Seven quantum particles joined as a network of 13 bonds: bounds from springs

Seven distinguishable particles of mass 1 move in the two-dimensional continuum at zero total momentum. They are bonded along 12, 13, 14, 15, 16, 17, 23, 24, 27, 35, 36, 45, 46, and H = Σpᵢ²/2mᵢ + Σ_bonds v(r), with ħ = 1. Bound the ground-state energy E for v = −1/r and v = r.

Bounds are rounded outwards (lower ones down, upper ones up), and the constants in their formulas in the safe direction. Percentages come from the printed numbers.

If the kinetic energy is at least Σap², with each p conjugate to its bond, then E is at least the sum of the lowest levels e(a) of ap² + v. The naive split divides each particle's 1/2m equally among its bonds. Any springs kr²/2 on the bonds give a split that wastes nothing: if their ground state has ⟨r²⟩ = D on a bond, then a = kD²/2 and p = Σₗ⟨rₗ·r⟩pₗ/⟨r²⟩ (optimized Hall–Post). In the tables D, a and e are rounded down in turn, and sums count each bond of a row. For k = 1 the normal modes' z = ω² solve (z − 3)(z − 4)²(z − 7)(z² − 8z + 11) = 0, and are 1.76, 3, 4, 4, 6.24, 7, so Σω = ΣD ≈ 12.20.
bonds | naive a | D | a
12 | 1/12 + 1/8 = 5/24 | 0.84122 | 0.35382
13, 14 | 1/12 + 1/8 = 5/24 | 0.84122 | 0.35382
15, 16 | 1/12 + 1/6 = 1/4 | 0.91163 | 0.41553
17 | 1/12 + 1/4 = 1/3 | 1.02953 | 0.52996
23, 24 | 1/8 + 1/8 = 1/4 | 0.93439 | 0.43654
27 | 1/8 + 1/4 = 3/8 | 1.06135 | 0.56323
35, 36, 45, 46 | 1/8 + 1/6 = 7/24 | 0.97413 | 0.47446

For v = −1/r, scaling gives e(a) = −1/a. The best springs obey k ∝ 1/D^(3/2), solved by iteration (0.05 s) and rounded.
bond | naive e | e at k = 1 | tuned k | D | a | e
12 | −4.800 | −2.827 | 0.97 | 0.9164 | 0.4072 | −2.456
13 (×2) | −4.800 | −2.827 | 1 | 0.8995 | 0.4045 | −2.473
15 (×2) | −4.000 | −2.407 | 0.85 | 1.0034 | 0.4278 | −2.338
17 | −3.000 | −1.887 | 0.56 | 1.3257 | 0.4920 | −2.033
23 (×2) | −4.000 | −2.291 | 0.81 | 1.0330 | 0.4321 | −2.315
27 | −2.667 | −1.776 | 0.52 | 1.3872 | 0.5003 | −1.999
35 (×4) | −3.429 | −2.108 | 0.74 | 1.0978 | 0.4459 | −2.243
Summing over bonds gives E ≥ −49.783 (naive), −29.972 (k = 1) and −29.712 (tuned k). Parabolas α + 1.9 kr²/2 that touch v lie above it, so envelope theory gives Σα + Σω ≤ −22.285 + 10.782 × √1.9, and E ≤ −7.423. A Gaussian with variances sD has ⟨H⟩ ≤ 2.6953/s − 15.857/√s, so E ≤ −23.322 at s = 0.116. Write it as exp(−ρ²/4s). Any function of this hyperradius ρ sees at most −0.89844∇² − 51.411/ρ in 12 dimensions, the operator that reproduces those terms, so E ≤ −24.312.
Thus −29.712 ≤ E ≤ −24.312. Relative to the best upper bound, the three splits fall short by 105%, 23% and 22%, and the envelope misses by 69%. Tuning the springs closes 5% of the gap left at k = 1.

For v = r, scaling gives e(a) ≥ 1.73721 a^(1/3). The best springs obey k ∝ 1/√D, solved by iteration (0.06 s) and rounded.
bond | naive e | e at k = 1 | tuned k | D | a | e
12 | 1.029 | 1.22870 | 1 | 0.85896 | 0.36890 | 1.24591
13 (×2) | 1.029 | 1.22870 | 1 | 0.85679 | 0.36704 | 1.24381
15 (×2) | 1.094 | 1.29634 | 0.96 | 0.93478 | 0.41943 | 1.30038
17 | 1.204 | 1.40583 | 0.89 | 1.08400 | 0.52289 | 1.39955
23 (×2) | 1.094 | 1.31783 | 0.94 | 0.96074 | 0.43382 | 1.31509
27 | 1.252 | 1.43465 | 0.87 | 1.12347 | 0.54905 | 1.42251
35 (×4) | 1.152 | 1.35493 | 0.92 | 1.00711 | 0.46656 | 1.34737
Summing over bonds gives E ≥ 14.527 (naive), 17.17464 (k = 1) and 17.17601 (tuned k). Parabolas α + 1.11 kr²/2 that touch v lie above it, so envelope theory gives Σα + Σω ≤ 6.231 + 11.822 × √1.11, and E ≤ 18.687. A Gaussian with variances sD has ⟨H⟩ ≤ 2.9555/s + 16.027 √s, so E ≤ 17.241 at s = 0.514. Functions of its hyperradius see at most −0.98517∇² + 4.7239 ρ in 12 dimensions, so E ≤ 17.225.
Thus 17.17601 ≤ E ≤ 17.225. Relative to the best upper bound, the three splits fall short by 16%, 0.29% and 0.28%, and the envelope misses by 8.5%. Tuning the springs closes 3% of the gap left at k = 1.